Heat-bath dynamics of the paths of a 3-state Markov chain

A doubly infinite sequence of the letters a, b, c is a stationary Markov chain, whose transition matrix is [[3,2,1], [2,2,2], [1,3,2]]/6. At rate 1 each site is redrawn given all the others. Bound the generator's gap Δ in equilibrium.

All bounds are rounded outwards (lower ones down, upper ones up). The percentage width comes from the printed bounds, as does the percentage after “at least”, which is rounded down.

Minus the generator is H = Σhᵢ, with projectors hᵢ = 1 − (conditional average over site i). In each context, with a dot for that site, the odds of a:b:c are
9:4:1 in a·a
6:4:3 in a·b
3:4:2 in a·c
3:2:1 in b·a
2:2:3 in b·b
1:2:2 in b·c
3:6:2 in c·a
1:3:3 in c·b
1:6:4 in c·c

Path coupling gives Δ ≥ κ if a one-site difference between two copies always heals faster, by κ, than it spreads. The difference heals at rate 1, and spreads at the total variation by which it shifts a neighbour's law. When the site beyond is a, b, c, that is:
difference | left | right | worst total
a/b | 33/182, 11/42, 19/77 | 1/7, 18/91, 8/45 | 251/546
a/c | 13/42, 3/10, 2/11 | 57/154, 29/91, 8/33 | 157/231
b/c | 16/117, 4/35, 9/77 | 5/22, 1/7, 8/55 | 937/2574
So κ = 1 − 157/231 = 74/231.

H² is H plus anticommutators, and only nearby ones can be negative. They obey {hᵢ,hⱼ} ≥ −c(hᵢ + hⱼ), with c the largest canonical correlation below 1 between the two sites, given the rest. The leading cases, one for each nonzero value:
context | joint weights | c²
a··a | [[27,12,3], [12,8,4], [3,6,2]] | 756756x² − 56149x + 324 = 0, x = 0.0679
a··b | [[18,12,9], [8,8,12], [2,6,6]] | 115934x² − 9275x + 72 = 0, x = 0.0713
a··c | [[9,12,6], [4,8,8], [1,6,4]] | 135135x² − 8738x + 72 = 0, x = 0.0550
b··a | [[9,4,1], [6,4,2], [3,6,2]] | 10780x² − 1055x + 6 = 0, x = 0.0918
b··b | [[6,4,3], [4,4,6], [2,6,6]] | 133770x² − 12313x + 108 = 0, x = 0.0822
b··c | [[3,4,2], [2,4,4], [1,6,4]] | 5775x² − 424x + 4 = 0, x = 0.0623
c··a | [[9,4,1], [18,12,6], [6,12,4]] | 65219x² − 5126x + 27 = 0, x = 0.0729
c··b | [[6,4,3], [12,12,18], [4,12,12]] | 539539x² − 36883x + 324 = 0, x = 0.0580
c··c | [[3,4,2], [6,12,12], [2,12,8]] | 419265x² − 23408x + 216 = 0, x = 0.0442
So c ≤ 0.303: H² ≥ (1 − 2c)H gives Δ ≥ 0.394.

The transfer matrix on a, b, c is [[3,2,1], [2,2,2], [1,3,2]]/6. From (x − 1)(36x² − 6x − 1) = 0 its top eigenvalue is 1, with left vector (10, 11, 8) and right (1, 1, 1). So P(aa) = 5/29, P(ab) = 10/87, P(ac) = 5/87, P(ba) = 11/87, P(bb) = 11/87, P(bc) = 11/87, P(ca) = 4/87, P(cb) = 4/29, P(cc) = 8/87.

Upper bounds. A test function Σₓe^(ikx)uₓ gives Δ ≤ f/S, its Dirichlet form over its variance, per site. Below, [w] is 1 where the string w occurs and 0 elsewhere. For u = [a] − [c] at k = 0, f sums probability × rate × |change|² over one direction of each move that contributes: a(b→a)a 10/261 × 9/14 × 1; a(b→a)b 10/261 × 6/13 × 1; a(b→a)c 10/261 × 1/3 × 1; a(c→a)a 5/522 × 9/14 × 4; a(c→a)b 5/174 × 6/13 × 4; a(c→a)c 5/261 × 1/3 × 4; a(c→b)a 5/522 × 2/7 × 1; a(c→b)b 5/174 × 4/13 × 1; a(c→b)c 5/261 × 4/9 × 1; b(b→a)a 11/261 × 1/2 × 1; b(b→a)b 11/261 × 2/7 × 1; b(b→a)c 11/261 × 1/5 × 1; b(c→a)a 11/522 × 1/2 × 4; b(c→a)b 11/174 × 2/7 × 4; b(c→a)c 11/261 × 1/5 × 4; b(c→b)a 11/522 × 1/3 × 1; b(c→b)b 11/174 × 2/7 × 1; b(c→b)c 11/261 × 2/5 × 1; c(b→a)a 4/87 × 3/11 × 1; c(b→a)b 4/87 × 1/7 × 1; c(b→a)c 4/87 × 1/11 × 1; c(c→a)a 4/261 × 3/11 × 4; c(c→a)b 4/87 × 1/7 × 4; c(c→a)c 8/261 × 1/11 × 4; c(c→b)a 4/261 × 6/11 × 1; c(c→b)b 4/87 × 3/7 × 1; c(c→b)c 8/261 × 6/11 × 1. S is the Fourier sum of the covariances at all distances, and both come from unrounded values. The best few distinct bounds from each length of string, with k the best multiple of π/2 or π/3 for each u:
u | mean | covariance at distance 0, 1, … | k | S | f | Δ ≤
[a] | 10/29 | 190/841, 45/841, 115/7569 | 0 | 0.374 | 0.196 | 0.525
[c] | 8/29 | 168/841, 40/2523, 62/7569 | 0 | 0.2529 | 0.1832 | 0.725
[a] − [b] | −1/29 | 608/841, 142/2523, 223/7569 | 0 | 0.913 | 0.663 | 0.727
[a] − [c] | 2/29 | 518/841, 394/2523, 653/15138 | 0 | 1.046 | 0.5322 | 0.509
[aa] | 5/29 | 120/841, 95/1682, 45/3364 | 0 | 0.2928 | 0.2216 | 0.757
[cb] | 4/29 | 100/841, −16/841, 10/2523 | π | 196/1189 | 0.192 | 1.17
[aaa] | 5/58 | 265/3364, 30/841, 95/6728 | 0 | 0.1876 | 0.1878 | 1.01
[bcb] | 11/174 | 0.0592, −121/30276, 11/1682 | π | 0.08146 | 0.1106 | 1.36
Optimizing u on 2, 3, 4, 5 sites (6, 18, 54, 162 parameters, 0.1 s) gives Δ ≤ 0.4920, 0.4912, 0.4912, 0.4912 at k = 0.

Lower bounds. Let εₘ be the least nonzero level of m consecutive terms with the worst fixed boundary. Terms more than 1 apart commute, so their products are ≥ 0, and ‖h‖ ≤ 1. Squaring the block and adding its translates, as Knabe did, then gives Δ ≥ (mεₘ − 1)/(m − 1). Gosset and Mozgunov's weights j(m + 1 − j) on the terms give (35/32)(ε₅ − 1/7) at m = 5. A semidefinite program also finds a γ for which H² − γH splits into positive m-term pieces and positive distant products, so Δ ≥ γ.
m | largest matrix | εₘ ≥ | that boundary | Knabe | Gosset–Mozgunov | unknowns in the program | γ | seconds
2 | 9 | 0.6970 | b…a | 0.394 | 0.394 | 27 | 0.475 | 0.03
3 | 27 | 0.6147 | b…a | 0.422 | 0.437 | 324 | 0.4898 | 0.1
4 | 81 | 0.5720 | b…a | 0.429 | 31/70 | – | not run | 0.03
5 | 243 | 0.5483 | b…a | 0.435 | 0.443 | – | not run | 0.2

So 0.4898 ≤ Δ ≤ 0.4912, a width of 0.29% of the upper bound. The level ε₅ exceeds Δ by at least 11%.